Inner projections for two electrons on a sphere around a magnetic monopole, with truncated Coulomb repulsion

Two electrons on a sphere that is pierced evenly by four flux quanta have H = ½(π₁² + π₂²) + V, with V = 20/(1 + r) along the chord r, for unit radius. The π are kinetic momenta, every Landau level is kept, and there is no Zeeman term. E is the lowest level with total angular momentum 0, whose states are spatially symmetric.

Bounds are rounded outwards (lower ones down, upper ones up). Gaps come from the printed numbers.

Write the state as f(r) times the free state in the lowest Landau level. On f, H = 2 + K + V, and means ⟨…⟩ have the weight r⁹ on [0, 2]. Here Krᵏ = ¼k(k + 10) rᵏ − k(k + 8) rᵏ⁻², so Kr² = −20 + 6r² and Kr³ = −33r + (39/4)r³. Its levels are 0, 6, 14, 24, … ⟨Krᵏ⟩ = 0 and ⟨r⟩ = 20/11 give ⟨r²⟩ = 10/3, ⟨r³⟩ = 80/13, ⟨r⁴⟩ = 80/7, ⟨r⁵⟩ = 64/3, ⟨r⁶⟩ = 40 and ⟨r⁷⟩ = 1280/17.

Schwarz's inequality gives V ≥ |g⟩⟨g|/⟨g²/V⟩ for any g. Choosing g = (K − ε)f makes this weaker repulsion solvable: it lifts as many of K's levels above ε as the quadratic form G = ⟨fg⟩ + ⟨g²/V⟩ has negative directions. Try f = 1, with Kf = 0 and 1/V = (1 + r)/20:
⟨(1 + r)f²⟩ = ⟨1 + r⟩ = 1 + 20/11 = 31/11.
So G = (31/220)ε² − ε, negative from 0 to 7.097. K's next level is 6, so this proves only E − 2 ≥ 6.

At ε = 7.092, two levels must be lifted:
f = 1 − 0.27r² − 0.012r³
g = −1.692 + 0.396r + 0.29484r² − 0.031896r³
⟨fg⟩ ≈ −0.03625
⟨g²/V⟩ ≈ 0.008717;
f = 1 + 0.32r² − 0.037r³
g = −13.492 + 1.221r − 0.34944r² − 0.098346r³
⟨fg⟩ ≈ ⟨−13.492 + 1.221r − 4.66688r² + 0.791578r³ − 0.1569978r⁴ − 0.01854144r⁵ + 0.003638802r⁶⟩ ≈ −24.00128
⟨g²/V⟩ ≈ ⟨9.101703 + 7.45433r − 1.101367r² + 0.6360283r³ + 0.08411917r⁴ − 0.002466028r⁵ + 0.003920199r⁶ + 0.0004835968r⁷⟩ ≈ 23.99980.
G ≈ [[−0.027533, 1.83×10⁻⁵], [1.83×10⁻⁵, −0.00148]] is negative definite, so E − 2 ≥ 7.092. Bazley's projection on 1, 2, 4 and 8 of K's eigenfunctions gives 6.000, 7.092385, 7.09243596 and 7.092436861.

Building f from the first n of 1, r², r³, …, with Rayleigh–Ritz in the same, encloses E − 2. Gaps are relative to V's shift of this level, about 7.09.
n | lower | upper | gap | time
2 | 7.09238 | 7.09250 | 0.0017% | 9 ms
3 | 7.0924341 | 7.0924383 | 5.9×10⁻⁵% | 10 ms
4 | 7.09243672 | 7.09243691 | 2.7×10⁻⁶% | 10 ms
6 | 7.09243686488 | 7.09243686542 | 7.6×10⁻⁹% | 20 ms
So 9.09243686488 ≤ E ≤ 9.09243686542.